The anatomy of a DQG certificate for BO₂, (11e, 10o)

The model geometry is linear, with these bond lengths in Å: each B–O 1.26. H is the Coulomb Hamiltonian of 11 electrons in the 10 natural orbitals of a ²B₃g CASSCF/def2-SVP solution, with 5 inner orbitals (3 ag, 2 b₁u) kept full. This finite model is defined by its integrals in double precision, and its lower bounds say nothing about the continuum.

Orbitals (D2h labels; main atomic weights):
1 (b₃u): π(B–O); O 2p 72%, B 2p 27%
2 (ag): σ(B–O); O 2p 72%, B 2s 23%
3 (b₁u): σ(B–O); O 2p 72%, B 2p 22%
4 (b₂g): nonbonding π; O 2p 99%
5 (b₂u): π(B–O); O 2p 68%, B 2p 31%
6 (b₃g): nonbonding π; O 2p 100%
7 (b₂u): π*(B–O); B 2p 67%, O 2p 30%
8 (b₃u): π*(B–O); B 2p 70%, O 2p 25%
9 (ag): σ*(B–O); B 2s 64%, O 2p 15%, non-valence 10%
10 (b₁u): σ*(B–O); B 2p 38%, O 2s 16%, non-valence 35%

The determinant Φ with occupations |2222210000⟩ and unpaired spins up lies at −174.2485 hartree. E is H's lowest doublet eigenvalue, in millihartree (mEh) from there, and −E will be called the correlation energy. Which spin and symmetry blocks of the D, Q and G conditions carry the lower bound, and which squares hold its slack?

Energy bounds are rounded outwards (lower ones down, upper ones up). The gaps and percentages that follow come from the printed numbers, except the channels' shares in Φ and Ψ, which are rounded to add up to 100%.

⟨H⟩ is linear in the one- and two-electron density matrices (the moments), so its minimum under conditions that every state obeys is a lower bound, here certified in interval arithmetic. The minimizing moments are called the optimum. With annihilators a, occupations n = a†a and their total N, ⟨B†B⟩ ≥ 0 for any linear combination B of monomials aa (D), a†a† (Q) or a†a (G). For aaa (T1) or a†aa (T2), the three-electron terms cancel in ⟨B†B + BB†⟩ ≥ 0. T2′ is ⟨B†B + CC†⟩ ≥ 0, where C is of type a†aa and B adds single annihilators to it. The moments are averaged over the doublet (Φ's and Ψ's below, too), and obey the sum rules ⟨S²⟩ = 3/4 and ⟨X(N − 11)⟩ = 0 for X = 1 or a†a. So the 11 electrons form 35/2 singlet and 75/2 triplet pairs, and the 9 holes 12 and 24. The singlet operators are P(p,q) = (a_p↑a_q↓ + a_q↑a_p↓)/√2, P(p,p) = a_p↑a_p↓ and C(p,q) = (a†_p↑a_q↑ + a†_p↓a_q↓)/√2, and the triplets are represented by R(p,q) = a_p↑a_q↑ and M(p,q) = a†_p↑a_q↓. Each condition thus splits into a singlet and a triplet channel, which are matrices with a row for each operator.

Full CI (3,460 ²B₃g functions) gives a state Ψ with the leading weights |2222210000⟩ 0.896, |2222111000⟩ 0.030, |2221120100⟩ 0.017, |2222012000⟩ 0.0060, |1222111100⟩ 0.0054, |2212120010⟩ 0.0047 and occupations 1.981, 1.980, 1.976, 1.965, 1.917, 1.021, 0.063, 0.052, 0.031, 0.014. Another doublet lies only about 5.4 mEh higher, so an optimum may resemble a mixture of states more than Ψ. Ψ proves E ≤ −184.50 and is numerically exact, so a lower bound's gap to that is its own slack. DQG gives E ≥ −237.8 in 0.1 s, a gap of 53.3 mEh, or 29% of the correlation energy.

The multipliers found write H − L = Σ w B†B, with L the bound and w ≥ 0 in mEh, up to the sum rules and the spin average. So in Φ the squares add up to −L = 237.8 mEh. These are the largest, with the leading terms of each normalized B (all such details are uncertified).
block | terms of B that annihilate Φ | its other terms | w | ⟨B†B⟩ in Φ | product
G singlet B₁u | 0.38 C(3,9) + 0.36 C(9,10) − 0.34 C(2,3) + … | −0.19 C(6,5) + 0.13 C(7,6) + 0.11 C(8,4) + 0.06 C(9,3) − 0.04 C(10,2) | 2527 | 0.042 | 106
G singlet Ag | 0.70 C(3,10) − 0.57 C(2,9) + 0.26 C(1,8) + … | −0.13 C(7,5) + 0.12 C(8,1) − 0.08 C(9,2) + 0.08 C(10,3) + 0.05 C(6,6) + … | 1370 | 0.043 | 58.9
G triplet Ag | 0.69 M(3,10) − 0.55 M(2,9) − 0.23 M(5,7) + … | −0.07 M(6,6) + 0.06 M(9,2) + 0.06 M(7,5) − 0.05 M(8,1) − 0.05 M(10,3) | 730 | 0.014 | 10.2
G singlet B₁u | 0.49 C(9,10) − 0.49 C(4,8) − 0.39 C(6,7) + … | 0.17 C(6,5) − 0.10 C(7,6) − 0.09 C(8,4) − 0.04 C(9,3) + 0.04 C(10,2) | 276 | 0.031 | 8.56
That is 77% of the sum.

In Ψ they add up to the gap, and the bound would be exact if every B annihilated Ψ. These are the largest there.
block | terms of B that annihilate Φ | its other terms | w | ⟨B†B⟩ in Ψ | product
G singlet B₁u | 0.38 C(3,9) + 0.36 C(9,10) − 0.34 C(2,3) + … | −0.19 C(6,5) + 0.13 C(7,6) + 0.11 C(8,4) + 0.06 C(9,3) − 0.04 C(10,2) | 2527 | 0.0020 | 5.05
G singlet Ag | 0.70 C(3,10) − 0.57 C(2,9) + 0.26 C(1,8) + … | −0.13 C(7,5) + 0.12 C(8,1) − 0.08 C(9,2) + 0.08 C(10,3) + 0.05 C(6,6) + … | 1370 | 0.0026 | 3.56
D triplet Ag | 0.77 R(3,10) − 0.50 R(2,9) + 0.29 R(1,8) + … | none above 0.01 | 987 | 0.0028 | 2.76
G singlet B₃u | 0.70 C(9,8) − 0.54 C(2,1) + 0.42 C(3,4) + … | 0.02 C(9,1) + … | 331 | 0.0059 | 1.95
That is 25% of the sum.

Each channel's share of those two sums, over all its squares before rounding, and the bound without it:
channel | rows | in Φ | in Ψ | E ≥ without it | factor on the gap
D singlet | 55 | 3% | 4% | −241.1 | ×1.06
D triplet | 45 | < 1% | 15% | −243.8 | ×1.11
Q singlet | 55 | 9% | 12% | −277.9 | ×1.75
Q triplet | 45 | < 1% | 2% | −242.1 | ×1.08
G singlet | 100 | 80% | 56% | −1866 | ×31.5
G triplet | 100 | 8% | 11% | −253.7 | ×1.30

Without the G singlet, the optimum violates G, for example on orbitals 2, 3 [σ(B–O)]. Take B₁ = a†₂↑a₃↑ and B₂ = a†₂↓a₃↓.
rounded mean of | Ψ | optimum
B₁†B₁ = (1−n₂↑)n₃↑ = n₃↑ − n₂↑n₃↑ | 0.010 | −0.032
B₂†B₂ = (1−n₂↓)n₃↓ = n₃↓ − n₂↓n₃↓ | 0.010 | −0.032
B₁†B₂ = a†₃↑a₂↑a†₂↓a₃↓ = −a†₂↓a†₃↑a₃↓a₂↑ | 0.002 | −0.193
The last column's −0.032 for B₁ is already impossible, and the cross term makes it worse. For B = B₁ + B₂, ⟨B†B⟩ = −0.032 − 0.032 − 2×0.193 = −0.450, against 0.024 in Ψ.

Without the Q singlet, the optimum violates Q, for example on orbital 6 [nonbonding π]. For B = a†₆↑a†₆↓, B†B = (1−n₆↑)(1−n₆↓) = 1 − n₆↑ − n₆↓ + n₆↑n₆↓ has the mean 0.005 in Ψ, but −0.077 in that optimum.

Without the G triplet, the optimum violates G, for example on orbital 7 [π*(B–O)]. For B = a†₇↑a₇↓, B†B = (1−n₇↑)n₇↓ = n₇↓ − n₇↑n₇↓ has the mean 0.024 in Ψ, but −0.004 in that optimum.

Without the D triplet, the optimum violates D, for example on orbitals 4 [nonbonding π] and 8 [π*(B–O)]. For B = a₈↑a₄↑, B†B = n₄↑n₈↑ has the mean 0.009 in Ψ, but −0.009 in that optimum.

Without the Q triplet, the optimum violates Q, for example on orbitals 1 [π(B–O)], 4 [nonbonding π], 5 [π(B–O)] and 6 [nonbonding π]. Take B₁ = a†₁↑a†₅↑ and B₂ = a†₄↑a†₆↑.
rounded mean of | Ψ | optimum
B₁†B₁ = (1−n₁↑)(1−n₅↑) = 1 − n₁↑ − n₅↑ + n₁↑n₅↑ | 0.001 | 0.010
B₂†B₂ = (1−n₄↑)(1−n₆↑) = 1 − n₄↑ − n₆↑ + n₄↑n₆↑ | 0.005 | −0.004
B₁†B₂ = a₅↑a₁↑a†₄↑a†₆↑ = a†₄↑a†₆↑a₅↑a₁↑ | 0.000 | 0.049
The last column's −0.004 for B₂ is already impossible, and the cross term makes it worse. For B = B₁ − B₂, ⟨B†B⟩ = 0.010 − 0.004 − 2×0.049 = −0.092, against 0.006 in Ψ.

Dropping a single symmetry block of G gives these lower bounds, and factors on the gap.
symmetry | rows | singlet | triplet
Ag | 18 | −705 (×9.77) | −249.1 (×1.21)
B₁g | 10 | −241.5 (×1.07) | −237.8 (×1.00)
B₂g | 12 | −242.8 (×1.09) | −237.8 (×1.00)
B₃g | 12 | −242.9 (×1.10) | −237.8 (×1.00)
Au | 8 | −241.6 (×1.07) | −237.8 (×1.00)
B₁u | 16 | −1789 (×30.1) | −244.8 (×1.13)
B₂u | 12 | −248.8 (×1.21) | −238.5 (×1.01)
B₃u | 12 | −248.5 (×1.20) | −238.4 (×1.01)

Adding three-index channels to DQG, one at a time:
added | rows | E ≥ | gap closed | seconds
T1 doublet | 330 | −215.7 | 41% | 0.3
T1 quartet | 120 | −220.5 | 32% | 0.2
T2′ doublet | 1010 | −188.12 | 93% | 2.0
T2′ quartet | 450 | −218.0 | 37% | 0.4
all four | 1910 | −188.09 | 93% | 2.7